LiBe⁶⁺ at a bond length of 0.3: a lower bound from the local energy, built term by term

An electron moves around two fixed nuclei on the z axis: A, of charge 4, at z = −0.15, and B, of charge 3, at z = 0.15. Its distances are a from A and b from B. E is the ground-state energy. In atomic units, without the constant Coulomb energy between A and B,
  H = −∇²/2 + V, with V = −4/a − 3/b.
A large variational calculation gives E ≈ −17.6499 (computed), and the continuum starts at 0. The task is to prove a lower bound without a basis set.

Use the prolate spheroidal coordinates λ = 10(a + b)/3 and μ = 10(a − b)/3, and let p = λ² − μ², so that λ ≥ 1, −1 ≤ μ ≤ 1 and V = 20μ/(3p) − 140λ/(3p). The lowest state is unique and has no nodes, so it is a function of λ and μ. With Δ = ∇²,
  |∇λ|² = 400(λ² − 1)/(9p), |∇μ|² = 400(1 − μ²)/(9p), ∇λ·∇μ = 0, Δλ = 800λ/(9p), Δμ = −800μ/(9p).

The local energy of φ = exp(−S) is
  W = Hφ/φ = V + ΔS/2 − |∇S|²/2.
For any state ψ of this form, integration by parts gives ⟨ψ|H − W|ψ⟩ = ∫|∇ψ − ψ∇φ/φ|²/2 ≥ 0, so E ≥ inf W (Barta's inequality). Here S must be finite inside the region. It may have cusps, but no kink across a surface, which would add a delta function to W. W is concave in the coefficients of S, so optimizing them is a convex problem with one constraint for each configuration, and only a few constraints are active. Adding a multiple of f to S changes W at the rate Δf/2 − ∇S·∇f. It can raise the best bound by at most its coefficient times the sum of these rates, weighted by the active constraints' Lagrange multipliers. Limits are for ε → 0⁺. Where W diverges, the constraint is that its leading coefficient is not negative, and the rates are those of that coefficient. The rates use the printed coefficients. Multipliers and optimized values are only computed. The multipliers add up to 1, apart from those where W diverges, and negligible ones are left out. “Proved” means that W ≥ the bound, with its denominators cleared, was verified rigorously for all configurations by Bernstein subdivision. Proved bounds are rounded down, and the gaps and their percentages come from the bounds and E as printed.

Start with S = αλ + βμ, for which
  W = −200α²(λ² − 1)/(9p) − 200β²(1 − μ²)/(9p) + 20(20α − 21)λ/(9p) + 20(3 − 20β)μ/(9p).
With β = 0.15 and α = 1.05, E ≥ −24.5 is proved, which leaves a gap of 6.9 to the computed E.
At the optimum, the active constraints are:
  (1) λ = 3, μ = 1 (on the axis, 0.30 from B): W = −200α²/9 + 50α/3 − 50β/9 − 50/3, multiplier 1
  (2) λ = 1, μ = ε − 1 (at A): εW → 200α/9 + 200β/9 − 80/3, multiplier 0.8
  (3) λ = 1 + ε, μ = 1 (at B): εW → 200α/9 − 200β/9 − 20, multiplier 0.55
Constraint (1) lies on μ = 1, where
  W = −200α²/9 + 20(3 − 20β)/(9(λ² − 1)) + 20(20α − 21)λ/(9(λ² − 1)).

Each new term comes from a scan of simple ones, with constants sized from the variational wave function. Every candidate in turn is added, with all the coefficients roughly optimized, and one is picked by how much of the gap it closes, with a penalty for a long Δf. The other candidates shown are sampled afterwards, favouring those that gain, but leaving out any that beat it or nearly tie. Pairs of the candidates shown are tried too, though some may be skipped. A pair is kept only if it looks clearly better than those tried that include the term picked and have no tiny coefficient. The search also tries dropping a term that it added earlier, or changing any constant in it. These tries are reported only when they are adopted.

Round 1. About 25 candidates are tried for a term γf, including these:
  f = μ², Δf = 800(1 − 3μ²)/(9p).
  f = 1/(2 + μ), Δf = (800μ/(2 + μ)² + 800(1 − μ²)/(2 + μ)³)/(9p).
  f = ln(1 + μ²), Δf = (800(1 − 3μ²)/(1 + μ²) + 1600(μ⁴ − μ²)/(1 + μ²)²)/(9p).
  f = 1/(4 + μ), Δf = (800μ/(4 + μ)² + 800(1 − μ²)/(4 + μ)³)/(9p).
  f = μ/(2 + λ), Δf = (−800μ/(2 + λ) − 800λμ/(2 + λ)² + 800μ(λ² − 1)/(2 + λ)³)/(9p).
With all the coefficients optimized again:
  f | rates at (1), (2), (3) | weighted sum | best γ | bound
  μ² | −11, −44, −44 | −70 | −0.14 | −18.2
  1/(2 + μ) | 0.62, −22, 2.5 | −16 | −0.74 | −20.2
  ln(1 + μ²) | −5.6, −22, −22 | −35 | −0.21 | −19.1
  1/(4 + μ) | 0.22, −2.5, 0.89 | −1.3 | −8.4 | −19.1
  μ/(2 + λ) | 0.44, 9.9, −9.9 | 2.9 | no gain (meaning under about 1% of what is left to gain)
Keep μ², so that S = αλ + βμ + γμ².
With γ = −0.135, β = 0.17 and α = 0.84, E ≥ −18.24 is proved, which leaves a gap of 0.59.
At the optimum, the active constraints are:
  (1) λ = 1.76, μ = −0.49 (0.19 from A): multiplier 0.84
  (2) λ = 1.76, μ = 1 (on the axis, 0.11 from B): multiplier 0.16

Round 2. About 20 candidates are tried for a term δf, including these:
  f = ln(0.3 + μ²), Δf = (800(1 − 3μ²)/(0.3 + μ²) + 1600(μ⁴ − μ²)/(0.3 + μ²)²)/(9p).
  f = ln(λ), Δf = 400(1/λ² + 1)/(9p).
  f = λ², Δf = 800(3λ² − 1)/(9p). It makes ε²W → −800δ²/9 at λ = 1/ε + 1, μ = 0, so δ = 0.
  f = ln(0.1 + μ²), Δf = (800(1 − 3μ²)/(0.1 + μ²) + 1600(μ⁴ − μ²)/(0.1 + μ²)²)/(9p).
With all the coefficients optimized again:
  f | rates at (1), (2) | weighted sum | best δ | bound
  ln(0.3 + μ²) | −4.9, −33 | −9.4 | −0.0048 | −18.19
  ln(λ) | −5.3, −7.2 | −5.6 | −0.063 | −17.90
  ln(0.1 + μ²) | −26, −39 | −28 | −0.0012 | −18.20
Keep ln(λ), so that S = αλ + βμ + γμ² + δ ln(λ).
With δ = −0.063, γ = −0.133, β = 0.17 and α = 0.869, E ≥ −17.92 is proved, which leaves a gap of 0.27.
At the optimum, the active constraints are:
  (1) λ = 2.09, μ = −0.49 (0.24 from A): multiplier 0.93
  (2) λ = 1, μ = −0.49 (between A and B, 0.077 from A): multiplier 0.07
  (3) λ = 1 + ε, μ = 1 (at B): εW → 200α/9 − 200β/9 − 400γ/9 + 200δ/9 − 20, multiplier 0.16
Constraint (2) lies on λ = 1, where
  W = 400γ/9 + 20(20α + 20δ − 21)/(9(1 − μ²)) + 20(3 − 20β)μ/(9(1 − μ²)) − 800γμ²/(9(1 − μ²)) − 200(β + 2γμ)²/9.

Round 3. About 20 candidates are tried for a term ηf, including these:
  f = ln(2 + μ), Δf = (400(μ² − 1)/(2 + μ)² − 800μ/(2 + μ))/(9p).
  f = ln(0.3 + μ²).
  f = μ⁶, Δf = 800(5μ⁴ − 7μ⁶)/(3p).
  f = μ/(5 + λ), Δf = (−800μ/(5 + λ) − 800λμ/(5 + λ)² + 800μ(λ² − 1)/(5 + λ)³)/(9p).
  f = μ²/(1 + μ²), Δf = (800(1 − 3μ²)/(1 + μ²) + 800(7μ⁴ − 5μ²)/(1 + μ²)² + 3200(μ⁴ − μ⁶)/(1 + μ²)³)/(9p).
  f = 1/(4 + μ).
  f = 1/λ, Δf = −800/(9λ³p).
With all the coefficients optimized again:
  f | rates at (1), (2), (3) | weighted sum | best η | bound
  ln(2 + μ) | 0.072, 0.39, −7.4 | −1.1 | −0.14 | −17.762
  ln(0.3 + μ²) | −3.4, −19, −34 | −9.9 | −0.0046 | −17.864
  μ⁶ | 6.6, 36, −130 | −12 | −0.00082 | −17.896
  μ/(5 + λ) | 0.27, 3.3, −4.3 | −0.21 | no gain
  μ²/(1 + μ²) | −0.60, −3.2, −11 | −2.5 | −0.017 | −17.865
  1/(4 + μ) | −0.040, −0.21, 0.89 | 0.091 | 1.9 | −17.750
  1/λ | 5.8, −58, −22 | −2.2 | −0.042 | −17.832
Keep 1/(4 + μ), so that S = αλ + βμ + γμ² + δ ln(λ) + η/(4 + μ).
With η = 1.9, δ = −0.065, γ = −0.162, β = 0.289 and α = 0.8636, E ≥ −17.755 is proved, which leaves a gap of 0.11.
At the optimum, the active constraints are:
  (1) λ = 2.1, μ = 0.62 (0.22 from B): multiplier 0.44
  (2) λ = 2.1, μ = −0.47 (0.24 from A): multiplier 0.29
  (3) λ = 2.1, μ = −1 (on the axis, 0.17 from A): multiplier 0.15
  (4) λ = 1, μ = −0.46 (between A and B, 0.081 from A): multiplier 0.1
  (5) λ = 1, μ = 0.62 (between A and B, 0.057 from B): multiplier 0.02
Constraint (3) lies on μ = −1, where
  W = −200δ/(9λ²) + 20(180β − 360γ + 180δ − 20η − 27)/(81(λ² − 1)) + 20(20α − 21)λ/(9(λ² − 1)) − 200(δ/λ + α)²/9.

Round 4. About 19 candidates are tried for a term ζf, including these:
  f = μ⁶.
  f = μ⁴, Δf = 1600(3μ² − 5μ⁴)/(9p).
  f = 1/(1.3 + μ), Δf = (800μ/(1.3 + μ)² + 800(1 − μ²)/(1.3 + μ)³)/(9p).
  f = λμ, Δf = 0.
  f = 1/λ.
  f = μ/(1 + λ), Δf = (−800μ/(1 + λ) − 800λμ/(1 + λ)² + 800μ(λ² − 1)/(1 + λ)³)/(9p).
With all the coefficients optimized again:
  f | rates at (1), (2), (3), (4), (5) | weighted sum | best ζ | bound
  μ⁶ | 11.3, 5.69, −78.2, 28.2, 73.9 | −0.81 | no gain
  μ⁴ | 9.2, 9.9, −52, 51, 60 | 5.4 | 0.00076 | −17.748
  1/(1.3 + μ) | 2.8, 11, −140, 56, 18 | −11 | −0.00034 | −17.747
  λμ | −19, 9.1, 37, −13, 0.040 | −1.5 | no gain
  1/λ | 5.9, 5.7, 7.0, −56, −72 | −1.7 | −0.044 | −17.677
  μ/(1 + λ) | −0.90, −0.12, 1.7, 13, −34 | 0.44 | no gain
Keep 1/λ, so that S = αλ + βμ + γμ² + δ ln(λ) + η/(4 + μ) + ζ/λ.
With ζ = −0.044, η = 1.9, δ = −0.126, γ = −0.1613, β = 0.289 and α = 0.8831, E ≥ −17.679 is proved, which leaves a gap of 0.029.
At the optimum, the active constraints are:
  (1) λ = 2.53, μ = −0.46 (0.31 from A): multiplier 0.7
  (2) λ = 1.23, μ = 0.62 (0.092 from B): multiplier 0.17
  (3) λ = 1.24, μ = −0.46 (0.12 from A): multiplier 0.11
  (4) λ = 1.23, μ = −1 (on the axis, 0.035 from A): multiplier 0.02

Round 5. About 18 candidates are tried for a term κf, including these:
  f = 1/(1.3 + μ).
  f = ln(0.3 + μ²).
  f = μ⁶.
  f = μ/λ, Δf = −800(μ/λ³ + μ/λ)/(9p).
  f = μ⁴.
With all the coefficients optimized again:
  f | rates at (1), (2), (3), (4) | weighted sum | best κ | bound
  1/(1.3 + μ) | 7.2, 10, 33, −960 | −8.8 | −0.00032 | −17.6747
  ln(0.3 + μ²) | −1.1, −49, −5.2, −130 | −12 | −0.00075 | −17.6708
  μ⁶ | 3.6, 40, 17, −520 | 0.79 | no gain
  μ/λ | −1.5, −26, 10, 93 | −2.5 | no gain
  μ⁴ | 6.5, 33, 30, −350 | 6.5 | 0.00074 | −17.6751
Keep ln(0.3 + μ²), so that S = αλ + βμ + γμ² + δ ln(λ) + η/(4 + μ) + ζ/λ + κ ln(0.3 + μ²).
With κ = −0.0007, ζ = −0.043, η = 1.73, δ = −0.125, γ = −0.15674, β = 0.2784 and α = 0.8826, E ≥ −17.672 is proved, which leaves a gap of 0.022.

In all, S = 0.8826λ + 0.2784μ − 0.15674μ² − 0.125 ln(λ) + 1.73/(4 + μ) − 0.043/λ − 0.0007 ln(0.3 + μ²)
gives E ≥ −17.672. The gap is 0.32% of the first one, and 0.13% of the binding energy. Optimized, all the terms give −17.671, and leaving out one that was added earlier would give:
  without μ²: −18.33
  without ln(λ): −17.834
  without 1/(4 + μ): −17.792
  without 1/λ: −17.743